A one-dimensional complex A₆B with contact forces

The real line holds six bosons A of mass 4 and charge −1 and one particle B of mass 5 and charge 6. H = Σpᵢ²/2mᵢ + Σgᵢⱼδ(xᵢ − xⱼ) over 21 pairs (ħ = 1), with the charges' products g(AA) = 1 and g(AB) = −6. Is A₆B stable, and where is the bottom E of its spectrum?

Decimal bounds are rounded outwards (lower ones down, upper ones up). Percentages come from the printed bounds.

A pair of reduced mass μ has the cusp exp(−κ|x|), with κ = −μg: κ(AA) = −1 × 2 = −2 and κ(AB) = 6 × 20/9 = 40/3. So AB is bound at −½ × 40/3 × 6 = −40.

Hall–Post: the internal kinetic energy is the sum of the pairs' relative ones with weights (mᵢ + mⱼ)/29, and each weight divides that pair's energy. Dropping the AA repulsion leaves E ≥ −6 × 40/(9/29) = −2320/3 ≥ −773.3334.

Barta: E is at least the least Hψ/ψ of any positive ψ. The product ψ of the 21 cusps cancels every δ, and decays in each gap at the rate a = Σκ of the pairs spanning it. With vᵢ = −∂ᵢ ln ψ/mᵢ, the four orderings up to reflection have
ordering | a | v | Hψ/ψ = −Σ½mv² | probability
AAAAAAB | 10/3, 32/3, 22, 112/3, 170/3, 80 | −5/6, −11/6, −17/6, −23/6, −29/6, −35/6, 16 | −25/18 − 121/18 − 289/18 − 529/18 − 841/18 − 1225/18 − 640 = −2425/3 | 0.0038
AAAAABA | 10/3, 32/3, 22, 112/3, 170/3, 10/3 | −5/6, −11/6, −17/6, −23/6, −29/6, 32/3, 5/6 | −25/18 − 121/18 − 289/18 − 529/18 − 841/18 − 2560/9 − 25/18 = −3475/9 | 0.0921
AAAABAA | 10/3, 32/3, 22, 112/3, 32/3, 10/3 | −5/6, −11/6, −17/6, −23/6, 16/3, 11/6, 5/6 | −25/18 − 121/18 − 289/18 − 529/18 − 640/9 − 121/18 − 25/18 = −1195/9 | 0.4891
AAABAAA | 10/3, 32/3, 22, 22, 32/3, 10/3 | −5/6, −11/6, −17/6, 0, 17/6, 11/6, 5/6 | −25/18 − 121/18 − 289/18 − 289/18 − 121/18 − 25/18 = −145/3 | 0.4150
The least value, in AAAAAAB, proves E ≥ −2425/3 ≥ −808.3334. The probabilities go as 1/Πa, halved for AAABAAA with no separate mirror image, and averaging with their unrounded values gives E ≤ −4575/37 ≤ −123.6486.

The v need not be a gradient. Squaring ∂ᵢ + mᵢvᵢ proves E ≥ −max Σ½mv² whenever the separation speeds of two neighbours, before and after their exchange, add up to at least −2g: −2 for AA and 12 for AB. The optimum rounds to this, with v reversed and negated in mirror images.
ordering | v | Σ½mv²
AAAAAAB | 0, 0, −0.84, −1.84, −2.84, −3.84, 7.49 | 194.05505
AAAAABA | −0.32, −1.32, −2.32, −3.32, −4.32, 4.87, 5.54 | 194.49945
AAAABAA | −1.63, −2.63, −3.63, −4.63, 2.43, 5.24, 4.24 | 194.00785
AAABAAA | −2.94, −3.94, −4.94, 0, 4.94, 3.94, 2.94 | 194.2832
In AAAABAA, for instance, AA has 2 × (−1) = −2, AB has 7.06 + 4.94 = 12 with AAABAAA and BA has 2.81 + 9.19 = 12 with AAAAABA. Hence E ≥ −194.49945.

For an upper bound, let the rate in a gap depend freely on the two groups that it separates: a = 10.3 for A–A₅B, 55.4 for B–A₆, 22.2 for A₂–A₄B, 50.1 for AB–A₅, 33.6 for A₃–A₃B and 43.1 for A₂B–A₄.
ordering | probability | v | Σ½mv² | contacts Σga
AAAAAAB | 0.0380 | −2.575, −2.975, −2.85, −2.375, −1.75, −1.325, 11.08 | 375.0 | 10.3 + 22.2 + 33.6 + 43.1 + 50.1 − 332.4 = −173.1
AAAAABA | 0.2045 | −2.575, −2.975, −2.85, −2.375, −1.75, 7.96, 2.575 | 236.3 | 10.3 + 22.2 + 33.6 + 43.1 − 300.6 − 61.8 = −253.2
AAAABAA | 0.4615 | −2.575, −2.975, −2.85, −2.375, 4.18, 2.975, 2.575 | 133.1 | 10.3 + 22.2 + 33.6 − 258.6 − 133.2 + 10.3 = −315.4
AAABAAA | 0.2960 | −2.575, −2.975, −2.85, 0, 2.85, 2.975, 2.575 | 94.42 | 10.3 + 22.2 − 201.6 − 201.6 + 22.2 + 10.3 = −338.2
The unrounded entries give E ≤ −152.0560, and sums of 3, 8 and 24 such functions, which lack in–out correlation between identical particles, give −152.8676, −154.4049 and −155.1403 (1.2 s).

Against E ≤ −155.1403, relative gaps are 398% for Hall–Post, 421% for Barta and 25% for the unrounded v, whose bound is −194.2094 (20 ms). Dropping the AA repulsion lowers that to −283.366.

The same bound on the fragments gives thresholds of at least −170.7450 for A + A₅B, at least −143.6478 for A₂ + A₄B, at least −112.8041 for A₃ + A₃B, at least −78.1283 for A₂B + A₄, −40 for AB + A₅ and 0 for B + A₆. The upper bound is not below the value for A + A₅B, so stability is left open.